Free energy of the Ising ferromagnet on a two-dimensional net with coordination 3 and 4

The infinite net has sites A, B, C and D in each cell (x,y). The bonds are A–B, A–C, A–D(0,−1), B–C, B–C(−1,0), B–D, C–D and their translates, where a bare letter means cell 0. Each site has a spin + or −, and δᵢⱼ is 1 for equal spins and 0 otherwise. The Boltzmann weight has a factor 2^δᵢⱼ for each bond. Up to a shift of the energy's zero, that is H = −ΣJσᵢσⱼ with βJ = 0.347. Z sums these weights on a box of N sites with free boundaries. Bound p = lim (ln Z)/N, which is −βf per site.

Bounds are rounded outwards (lower ones down, upper ones up). Gaps and percentages come from the printed numbers.

Give the states +, − independent probabilities (1/5, 4/5) on A and D; (1/7, 6/7) on B and C. By Gibbs–Bogoliubov, p is at least any state's entropy plus its mean log weight, here 0.455259 + 1.261837 ln 2, so p ≥ 1.3298.

Order the sites by y, then x, then letter, and write the weight as a product of one factor W per site, which depends on that site and on a few earlier ones, its shield. Summing over the last site turns its W into a number R(shield), and so on backwards, so each site multiplies Z by between min R and max R. Moving a positive factor from some sites in one W to their translates in another leaves p unchanged, and can make R more even. Each site is numbered 0, and its shield 1, 2, … is the first k of its list, but always includes those before the semicolon, with which it interacts.
A: D(0,−1); C(−1,0), D(1,−1), D(2,−1), D(−1,0), D(3,−1), D(−2,0), D(4,−1), D(−3,0), D(5,−1)
B: A, C(−1,0); D(1,−1), D(2,−1), D(−1,0), D(3,−1), D(−2,0), D(4,−1), D(−3,0), D(5,−1)
C: B, A; D(1,−1), D(2,−1), D(−1,0), D(3,−1), D(−2,0), D(4,−1), D(−3,0), D(5,−1)
D: C, B; D(−1,0), D(−2,0), D(1,−1), D(2,−1), D(−3,0), D(3,−1), D(−4,0), D(4,−1)
Shield states are listed up to reversing all spins.

With nothing moved, only the sites that interact with site 0 matter.
A: W = 2^δ₀₁, and R = 2 + 1 = 3 always.
B: W = 2^(δ₀₁ + δ₀₂), so R(++) = 4 + 1 = 5, R(+−) = 2×2 = 4.
C: W = 2^(δ₀₁ + δ₀₂), so R(++) = 4 + 1 = 5, R(+−) = 2×2 = 4.
D: W = 2^(δ₀₁ + δ₀₂), so R(++) = 4 + 1 = 5, R(+−) = 2×2 = 4.
Hence 3 × 4 × 4 × 4 ≤ e^(4p) ≤ 3 × 5 × 5 × 5, and 1.314 ≤ p ≤ 1.482.

At k = 1, move factors from 1,2 of C to 0,1 of B and 1,2 of D to 0,1 of C.
A: W = 2^δ₀₁, and R = 2 + 1 = 3 always.
B: W = 2^(δ₀₁ + δ₀₂) · (4/3)^δ₀₁, so R(++) = 16/3 + 1 = 19/3, R(+−) = 8/3 + 2 = 14/3.
C: W = 2^(δ₀₁ + δ₀₂) · (3/4)^δ₁₂ · (5/4)^δ₀₁, and R = 15/4 + 3/4 = 9/2 always.
D: W = 2^(δ₀₁ + δ₀₂) · (4/5)^δ₁₂, and R = 16/5 + 4/5 = 4 always.
Hence 3 × 14/3 × 9/2 × 4 ≤ e^(4p) ≤ 3 × 19/3 × 9/2 × 4, and 1.382 ≤ p ≤ 1.459.

At k = 2, move factors from 1,2 of B to 0,2 of A; 1,2 of C to 0,1 of B and 1,2 of D to 0,1 of C.
A: W = 2^δ₀₁ · (15/11)^δ₀₂, so R(++) = 30/11 + 1 = 41/11, R(+−) = 2 + 15/11 = 37/11.
B: W = 2^(δ₀₁ + δ₀₂) · (11/15)^δ₁₂ · (4/3)^δ₀₁, so R(++) = 176/45 + 11/15 = 209/45, R(+−) = 8/3 + 2 = 14/3.
C: W = 2^(δ₀₁ + δ₀₂) · (3/4)^δ₁₂ · (5/4)^δ₀₁, and R = 15/4 + 3/4 = 9/2 always.
D: W = 2^(δ₀₁ + δ₀₂) · (4/5)^δ₁₂, and R = 16/5 + 4/5 = 4 always.
Hence 37/11 × 209/45 × 9/2 × 4 ≤ e^(4p) ≤ 41/11 × 14/3 × 9/2 × 4, and 1.409 ≤ p ≤ 1.437.

At k = 3, move factors from 1,2 of A to 3,0 of C; 1,3 of A to 3,0 of D; 1,2 of B to 0,2 of A; 1,3 of B to 0,3 of A; 2,3 of C to 0,3 of A; 1,2 of C to 0,1 of B; 1,3 of C to 0,3 of B and 1,2 of D to 0,1 of C.
A: W = 2^δ₀₁ · (47/52)^δ₁₂ · (68/69)^δ₁₃ · (19/14)^δ₀₂ · (62/61)^δ₀₃ · (36/35)^δ₀₃, so R(+++) = 2.5276 + 0.8907 = 3.4183, R(++−) = 2.4533 + 0.9449 = 3.3982, R(+−+) = 2.06056 + 1.33747 ≈ 3.3980, R(+−−) = 2.0000 + 1.4188 = 3.4188.
B: W = 2^(δ₀₁ + δ₀₂) · (14/19)^δ₁₂ · (61/62)^δ₁₃ · (117/88)^δ₀₁ · (26/25)^δ₀₃, so R(+++) = 4.00967 + 0.72496 ≈ 4.7346, R(++−) = 3.9187 + 0.7663 = 4.6850, R(+−+) = 2.7209 + 1.9677 = 4.6886, R(+−−) = 2.6591 + 2.0800 = 4.7391.
C: W = 2^(δ₀₁ + δ₀₂) · (52/47)^δ₀₃ · (35/36)^δ₂₃ · (88/117)^δ₁₂ · (25/26)^δ₁₃ · (51/41)^δ₀₁, so R(+++) = 3.8706 + 0.7031 = 4.5737, R(++−) = 3.7423 + 0.8322 = 4.5745, R(+−+) = 2.6466 + 1.9231 = 4.5697, R(+−−) = 2.4187 + 2.1513 = 4.5700.
D: W = 2^(δ₀₁ + δ₀₂) · (69/68)^δ₀₃ · (41/51)^δ₁₂, so R(+++) = 3.2630 + 0.8039 = 4.0669, R(++−) = 3.2157 + 0.8157 = 4.0314, R(+−+) = R(+−−) = 2.0294 + 2.0000 = 4.0294.
Hence, rounding outwards, 3.3980 × 4.6849 × 4.5696 × 4.0294 ≤ e^(4p) ≤ 3.4189 × 4.7391 × 4.5745 × 4.0669, and 1.4201 ≤ p ≤ 1.4272.

Next, arbitrary moved factors are optimized for each side separately, the lower one by a local search. The upper bound is then the Markov entropy decomposition, which replaces the entropy per site by that of a site given its shield. Gaps are relative to Δ = p − 1.2997, the gain over uniformly random states, which is 0.124 at the midpoint of the best bounds.
k | shield states | p ≥ | p ≤ | gap/Δ | time
1 | 7 | 1.394 | 1.459 | 52% | 0.1 s
2 | 8 | 1.412 | 1.436 | 19% | 0.1 s
3 | 16 | 1.4215 | 1.4260 | 3.6% | 0.2 s
4 | 32 | 1.4224 | 1.4247 | 1.9% | 0.2 s
6 | 128 | 1.42337 | 1.42377 | 0.32% | 0.3 s
8 | 512 | 1.423536 | 1.423604 | 0.055% | 2 s
10 | 2,048 | 1.423564 | 1.423576 | 0.0097% | 5 s

The Bethe approximation, 1.4027, lies 17% of Δ below the best lower bound. At k = 8, the upper bound is 1.482 with nothing moved, no better with one-site factors, 1.423629 with pairs, no better with triples and 1.423604 with four-site factors, as with all factors.

The local distribution that attains the k = 10 upper bound has, uncertified, ⟨δᵢⱼ⟩ = 0.715, against 0.721 in the product state. With the weight 2^(δᵢⱼ) changed to w^(δᵢⱼ), w = 200/101 gives p ≤ 1.411151 and w = 101/50 gives p ≤ 1.436061. As p is convex in ln w, with slope (7/4)⟨δᵢⱼ⟩, chords to p ≥ 1.423564 prove 0.7128 ≤ ⟨δᵢⱼ⟩ ≤ 0.7177, averaged over bonds. For the entropy s = p − (7/4)⟨δᵢⱼ⟩ ln(2) that means 0.5529 ≤ s ≤ 0.5590, out of ln 2 = 0.693.